Rydberg blockade on a 14-site patch of the triangular lattice, at detuning Δ = 2

14 atoms sit on a triangular grid of spacing 1 (dots are empty):
   1   2   .   3
 4   5   6   7
   8   9  10  11
12   .  13  14
A radius of 1.3 blockades 25 pairs. No such pair may be doubly excited. In units of half the Rabi frequency, H = −Σ σˣᵢ − Δk on the allowed configurations, where k counts excited atoms and Δ = 2. Bound the lowest energy E₀.

Bounds, including those on Hψ/ψ, ⟨k⟩ and the cliques' levels, are rounded outwards (lower ones down, upper ones up). Widths come from the printed bounds.

Keeping the blockade only inside the cliques {1,4}, {2,5,6}, {3,7}, {8,12}, {9,13}, {10,11,14} enlarges the space, which can only lower the energy. Each clique is then a superatom whose drive grows as √size, with lowest level −(2 + √(4 + 4×3))/2 = −3 and −(2 + √(4 + 4×2))/2 > −2.733, so E₀ ≥ −2×3 − 4×2.733 = −16.932.

Off-diagonal elements are ≤ 0, so E₀ ≥ min Hψ/ψ for any ψ > 0 (Barta). The N(k) configurations with k excitations leave at most F(k) atoms free to be excited. Take ψ = 1.15ᵏ. Then Hψ/ψ (last column) is lowest for an excited set that leaves the most free:
k | N | such a set | its free atoms | F | −k/1.15 − 2k − 1.15F ≥
0 | 1 | {} | {1…14} | 14 | −16.1
1 | 14 | {3} | {1,2,4,5,6,8…14} | 12 | −16.67
2 | 66 | {3,12} | {1,2,4,5,6,9,10,11,13,14} | 10 | −17.24
3 | 132 | {2,4,12} | {3,7,9,10,11,13,14} | 7 | −16.66
4 | 119 | {2,3,4,12} | {9,10,11,13,14} | 5 | −17.23
5 | 46 | {1,3,6,11,13} | {8,12} | 2 | −16.65
6 | 7 | {1,3,6,8,11,13} | {} | 0 | −17.22
So this ψ gives E₀ ≥ −17.24. From above, ψ = 2.2ᵏ weights the rows by N×4.84ᵏ ≈ 1, 67.8, 1546, 14,966, 65,302, 122,176, 89,985. The unrounded weights give ⟨k⟩ ≥ 4.965, so E₀ ≤ −(2 + 2/2.2)⟨k⟩ ≤ −14.44.

Now let ψ be any function of k. Barta gives E₀ ≥ −16.94 if every ratio r(k) = ψ(k+1)/ψ(k) has F(k)r(k) ≤ 16.94 − 2k − k/r(k−1). Rounding each down:
  r(0) = 16.94/14 → 1.21
  r(1) = (16.94 − 2 − 1/1.21)/12 → 1.176
  r(2) = (16.94 − 4 − 2/1.176)/10 → 1.123
  r(3) = (16.94 − 6 − 3/1.123)/7 → 1.181
  r(4) = (16.94 − 8 − 4/1.181)/5 → 1.11
  r(5) = (16.94 − 10 − 5/1.11)/2 → 1.217
and finally 16.94 − 12 − 6/1.217 ≈ 0.0098 ≥ 0. This is a tridiagonal eigenproblem with squared off-diagonals (k+1)F(k) = 14, 24, 30, 28, 25, 12. Rayleigh's upper bound replaces F(k) by its mean (k+1)N(k+1)/N(k), giving 14, 2²×66/14 ≈ 18.9, 3²×132/66 ≈ 18.0, 4²×119/132 ≈ 14.4, 5²×46/119 ≈ 9.66, 6²×7/46 ≈ 5.48.

Or each excited atom brings its own factor:
atoms | neighbours | factor | true occupation ≈
3, 12 | 3: {7} | 1.38 | 0.80
1, 14 | 1: {2,4,5} | 1.31 | 0.14
2, 13 | 2: {1,5,6} | 1.31 | 0.50
4, 11 | 4: {1,5,8} | 1.31 | 0.67
7, 8 | 7: {3,6,10,11} | 1.34 | 0.04
6, 9 | 6: {2,5,7,9,10} | 1.31 | 0.30
5, 10 | 5: {1,2,4,6,8,9} | 0.28 | 0.003
Of the 385 configurations, none is worse than the first of these three:
  {3,5,10,12} excited, none free: −8 − 2/1.38 − 2/0.28 ≥ −16.593
  {2,3,4,10,12} excited, none free: −10 − 2/1.31 − 2/1.38 − 1/0.28 ≥ −16.548
  {1,3,6,8,11,13} excited, none free: −12 − 4/1.31 − 1/1.38 − 1/1.34 ≥ −16.525
So E₀ ≥ −16.593, against −17.24 with one factor.

Barta's and Rayleigh's bounds, each optimized separately, with parameters counted after symmetry and widths relative to the 3.1872 that driving provably gains below −12:
  ψ(k), from the two tridiagonal eigenvalues (6 parameters): [−16.9363, −14.4827], 77%
  a factor per excited atom (7 parameters): [−16.5158, −15.0688], 45%
  × a function of k (12 parameters): [−16.3033, −15.0727], 39%
  × a factor per free atom (18 parameters): [−15.4218, −15.1636], 8.1%
  × pair factors at distance 2 in the blockade graph (31 parameters, 0.1 s): [−15.3297, −15.1766], 4.8%
  eigenvector (all 385 configurations): [−15.1873, −15.1872]

Elsewhere ψ(k) gives [−3.15, −2.86] at Δ = −4, [−9.32, −7.27] at Δ = 0 and [−120.61, −120.27] at Δ = 20. For large Δ the ends approach −6Δ − 12/Δ and −6Δ − 5.48/Δ.